Certifying the spin gap of the indenyl radical in the Pariser–Parr–Pople model

The molecule is C₉H₇, with the SMILES [CH]1C=Cc2ccccc21. Its nine carbons, numbered in that order, have one π orbital each, and the 10 bonds are 1–2–…–9, 1–9 and 4–9. The Hamiltonian is H = −t Σ hᵢⱼ + U Σ nᵢ↑nᵢ↓ + Σ Vᵢⱼ(nᵢ − 1)(nⱼ − 1), where hᵢⱼ = Σσ (c†ᵢσ cⱼσ + h.c.) hops along a bond. Here t = 2.4 eV and U = 11.26 eV. The geometry is idealized as flat, with bonds of 1.4 Å and regular rings. The last sum has each pair of atoms once. At r Å apart, Vᵢⱼ is Ohno's form U/√(1 + (Ur/14.4)²) rounded to 0.01 eV, which at the shortest distances gives 7.59 eV at 1.40 Å, 5.54 eV at 2.265 Å and 5.25 eV at 2.425 Å.

For nine π electrons in this finite lattice model, E(S) is the lowest energy with total spin S. Which spin lies lowest, and by how much?

Bounds are rounded outwards (lower ones down, upper ones up). Gaps and percentages come from the rounded numbers.

The Hückel levels are −5.5742, −3.7079, −2.8645, −1.7503, −0.7079, 2.1639, 3.1079, 4.0686 and 5.2645 eV, so nine free electrons leave an open shell, with one in the orbital at −0.7079 eV. Atom by atom, the frontier orbital is (0.54, 0, −0.54, −0.16, 0.34, 0.26, −0.26, −0.34, 0.16) at −0.7079 eV. The odd ring on atoms 1, 2, 3, 4 and 9 puts the graph outside Lieb's theorem. The table has the first four of the five possible spins.

S | multiplets | free electrons | E(S) ≤ (numerical eigenvector)
1/2 | 8,820 | −28.50 | −20.649
3/2 | 5,760 | −24.59 | −17.155
5/2 | 1,215 | −18.62 | −12.401
7/2 | 80 | −10.84 | −7.320

The trial states suggest Δ = E(3/2) − E(1/2) ≈ 3.494 eV, but a positive lower bound on Δ needs a lower bound on E(3/2) above −20.649 eV. We minimize ⟨H⟩ over moments for which ⟨A†B⟩ is a positive semidefinite matrix, and verify the dual solution in interval arithmetic. The sector enters as ⟨A†Z⟩ = 0 for Z = Σnᵢ − 9 and the total Sᶻ − S and S⁺, which annihilate a multiplet's top state. Moments are averaged over the symmetry (1↔3, 4↔9, 5↔8, 6↔7). Rung 0 draws A and B from 1, cᵢσ, nᵢ, nᵢ↑nᵢ↓, cᵢ↑cᵢ↓ and the spins Sᵢ, and each later rung adds a family, all together with adjoints, spin-rotated images and i ↔ j.

rung | added | moments | seconds | E(1/2) ≥ | E(3/2) ≥ | Δ ≥ | Δ ≤
0 | – | 263 and 263 | 0.2 | −28.410 | −24.322 | −3.673 | 11.255
1 | nᵢ↓cᵢ↑ on the 9 atoms | 375 and 375 | 0.4 | −24.577 | −21.126 | −0.477 | 7.422
2 | c†c and cc on all 36 pairs (the D, Q and G conditions) | 2811 and 2811 | 114 | −20.949 | −17.470 | 3.179 | 3.794
3 | Sᶻᵢcⱼ↑ + S⁻ᵢcⱼ↓ on the 10 bonds | 3125 and 3125 | 122 | −20.946 | −17.470 | 3.179 | 3.791
4 | nᵢcⱼ↑ on the 10 bonds | 3734 and 3734 | 138 | −20.931 | −17.464 | 3.185 | 3.776

Rung 2 is the first to prove Δ > 0, and the last bracket is 17% as wide as the expected gap. For the other spins, rung 1 without the condition on S⁺ gives E(S) ≥ −15.923 eV for all S ≥ 5/2. So the ground state is a doublet, and these bounds put every other spin at least 3.185 eV higher. The differences of each rung's two lower bounds, 3.451, 3.479, 3.476 and 3.467 eV from rung 1 on, are only estimates. At rung 1, a rotation-invariant mixture with only ⟨S²⟩ ≥ 15/4 has 202 moments and gives E(3/2) ≥ −24.891 eV, a loss of 3.765 eV. Keeping Sᶻ = 3/2 but dropping the condition on S⁺ gives −21.126 eV, with no loss at these digits.

Some uncertified moments at rung 4, beside the symmetry-averaged trial states', are:

moment | S = 1/2, optimum | S = 1/2, trial | S = 3/2, optimum | S = 3/2, trial
⟨Sᶻ₁⟩ | 0.205 | 0.216 | 0.181 | 0.166
⟨Sᶻ₂⟩ | −0.054 | −0.060 | 0.250 | 0.294
⟨Sᶻ₄⟩ | 0.001 | 0.002 | 0.087 | 0.078
⟨Sᶻ₅⟩ | 0.043 | 0.040 | 0.234 | 0.253
⟨Sᶻ₆⟩ | 0.028 | 0.022 | 0.123 | 0.106
⟨h₁₂⟩ | 1.252 | 1.273 | 0.832 | 0.774
⟨h₁₉⟩ | 0.814 | 0.778 | 1.155 | 1.267
⟨h₄₅⟩ | 1.191 | 1.209 | 0.879 | 0.866
⟨h₄₉⟩ | 1.022 | 1.061 | 0.695 | 0.658
⟨h₅₆⟩ | 1.239 | 1.256 | 0.914 | 0.903
⟨h₆₇⟩ | 1.258 | 1.276 | 1.229 | 1.323
electrons per orbital at −3.7079 | 1.950 | 1.960 | 1.881 | 1.881
electrons per orbital at −2.8645 | 1.916 | 1.915 | 1.815 | 1.863
electrons per orbital at −1.7503 | 1.898 | 1.925 | 1.127 | 1.077
electrons per orbital at −0.7079 | 1.038 | 1.029 | 1.070 | 1.090
electrons per orbital at 2.1639 | 0.085 | 0.075 | 0.849 | 0.894

For the plain Hubbard model on the same graph, in units of t, the first rungs give these lower bounds on Δ.

model | E(1/2) ≤ | E(3/2) ≤ | difference | rung 1 | rung 2
Hubbard, U = 1t | −9.813 | −8.359 | 1.454 | 1.244 | 1.430
Hubbard, U = 2t | −8.054 | −6.771 | 1.283 | 0.717 | 1.176
Hubbard, U = 4t | −5.486 | −4.595 | 0.891 | −0.049 | 0.575